Enclosing the natural occupation numbers of selenophene

Selenophene, C₄H₄Se, is the planar ring Se–CH–CH–CH–CH, numbered 1 to 5 in that order. The ring atoms lie on a circle in the yz plane, with z pointing from its centre to Se1 and numbers increasing from +z towards +y, and outside bonds are radial. Its bonds, and their symmetric copies, are Se1–C2 = 1.86, C2–C3 = 1.38, C3–C4 = 1.43 and C–H = 1.09 Å. Ĥ is the Coulomb Hamiltonian of 6 π electrons (56 more are frozen) in 5 orbitals: π₁² π₂² π₃² of Hartree–Fock (RHF) in cc-pVDZ, and the 2 virtual π combinations closest to the STO-3G space. Its rounded integrals define a finite-basis problem, not the continuum one. Energies are in mEh, with totals counted from E(RHF) = −2553.578 Eh. The Fock levels are π₁ −499 (24% on Se1), π₂ −327 (36% each on C2 and C5), π₃ −324 (64% on Se1), π₄ 205 (32% each on C2 and C5) and π₅ 359 (36% each on C3 and C4). Percentages are uncertified weights of orbitals on atoms and, below, of vectors in excitations i → a of the RHF determinant (only the largest are listed).

ψ is the lowest of 28 ¹A₁ states (in C₂v), and n₁ ≥ … ≥ n₅ are the eigenvalues of its spin-summed one-electron density matrix. Given sharp floors L under its energy and β under the next level, bound them from the energies E and occupations of trial states φ: the normalized Møller–Plesset wavefunctions through a given order. Bounds are rounded outwards. Widths are taken from the printed bounds; other table entries, intermediate steps and diagnostics use unrounded values.

As an exception, sums of occupations come from their rounded bounds. The margin (±) from Weyl's inequality is rounded up.

The second ¹A₁ level (61% π₃ → π₄), rounded down, is β = 239. A verified Cholesky factorization of Ĥ − β plus a rank-one term proves that only ψ lies below it (this step needs the whole matrix, and is not timed below). A converged Temple bound gives L ≈ −47.4771. By Eckart, the angle between φ and ψ has sin²θ ≤ (E − L)/(β − L). Half of any orbital's occupation is a probability, sin²α, and no measurement separates two states by more than their angle, so α moves by at most θ. By min–max this holds for each n_k.

Order 2 lies 2.4289 above L, so θ ≤ arcsin √(2.4289/286.477) ≈ 0.09221. Its n₄ = 0.0519 has α = 0.1617, so ψ's lies between 2 sin²(0.1617 − θ) and 2 sin²(0.1617 + θ), in [0.009, 0.127]. Its n₃ = 1.9506 has α = 1.4129, so ψ's lies between 2 sin²(1.4129 − θ) and 2 sin²(1.4129 + θ), in [1.877, 1.992]. Weyl's inequality with the trace distance gives only n₄ = 0.0519 ± 0.185, which does not even prove it positive. The last column divides by the uncertified true n₄ = 0.0831.
φ | dimension | ms to find φ | E − L | θ ≤ | true θ (uncertified) | n₃ of φ | of ψ | n₄ of φ | of ψ | width/n₄
RHF | 1 | <0.1 | 47.5 | 0.420 | 0.26 | 2 | [1.668, 2] | 0 | [0, 0.332] | 4.0
order 1 | 16 | <0.1 | 9.76 | 0.186 | 0.12 | 1.9758 | [1.830, 2] | 0.0262 | [0, 0.175] | 2.1
order 2 | 28 | 0.1 | 2.43 | 0.0923 | 0.063 | 1.9506 | [1.877, 1.992] | 0.0519 | [0.009, 0.127] | 1.4
order 3 | 28 | 0.1 | 0.632 | 0.0470 | 0.033 | 1.9352 | [1.897, 1.965] | 0.0671 | [0.037, 0.106] | 0.83
order 4 | 28 | 0.2 | 0.163 | 0.0239 | 0.017 | 1.9269 | [1.907, 1.944] | 0.0753 | [0.058, 0.095] | 0.45
order 6 | 28 | 0.2 | 0.00982 | 0.00586 | 0.0041 | 1.9206 | [1.9160, 1.9252] | 0.0815 | [0.0768, 0.0862] | 0.11
order 8 | 28 | 0.2 | 0.000508 | 0.00134 | 0.00097 | 1.9192 | [1.9181, 1.9203] | 0.0829 | [0.0817, 0.0840] | 0.028

With order 8's θ ≤ 0.00134:
occupation | φ's natural orbital | in φ | α | in ψ
n₁ | 60% π₃ | 1.9963 | 1.5280 | [1.99610, 1.99657]
n₂ | 60% π₁ | 1.9523 | 1.4158 | [1.9514, 1.9532]
n₃ | 100% π₂ | 1.9192 | 1.3684 | [1.9181, 1.9203]
n₄ | 100% π₄ | 0.0829 | 0.2050 | [0.0817, 0.0840]
n₅ | 100% π₅ | 0.0493 | 0.1576 | [0.0484, 0.0502]

The weak occupations, from n₄ on, add up to [0.1301, 0.1342], while 6 less the others gives [0.1299, 0.1344]. Between 0.02 and 1.98, a common rule for choosing active orbitals, lie n₂ to n₅, and provably no others. Lowering L by 0.1 would widen n₄ to [0.068, 0.099], by 1 to [0.042, 0.137] and by 10 to [0.0008, 0.2887].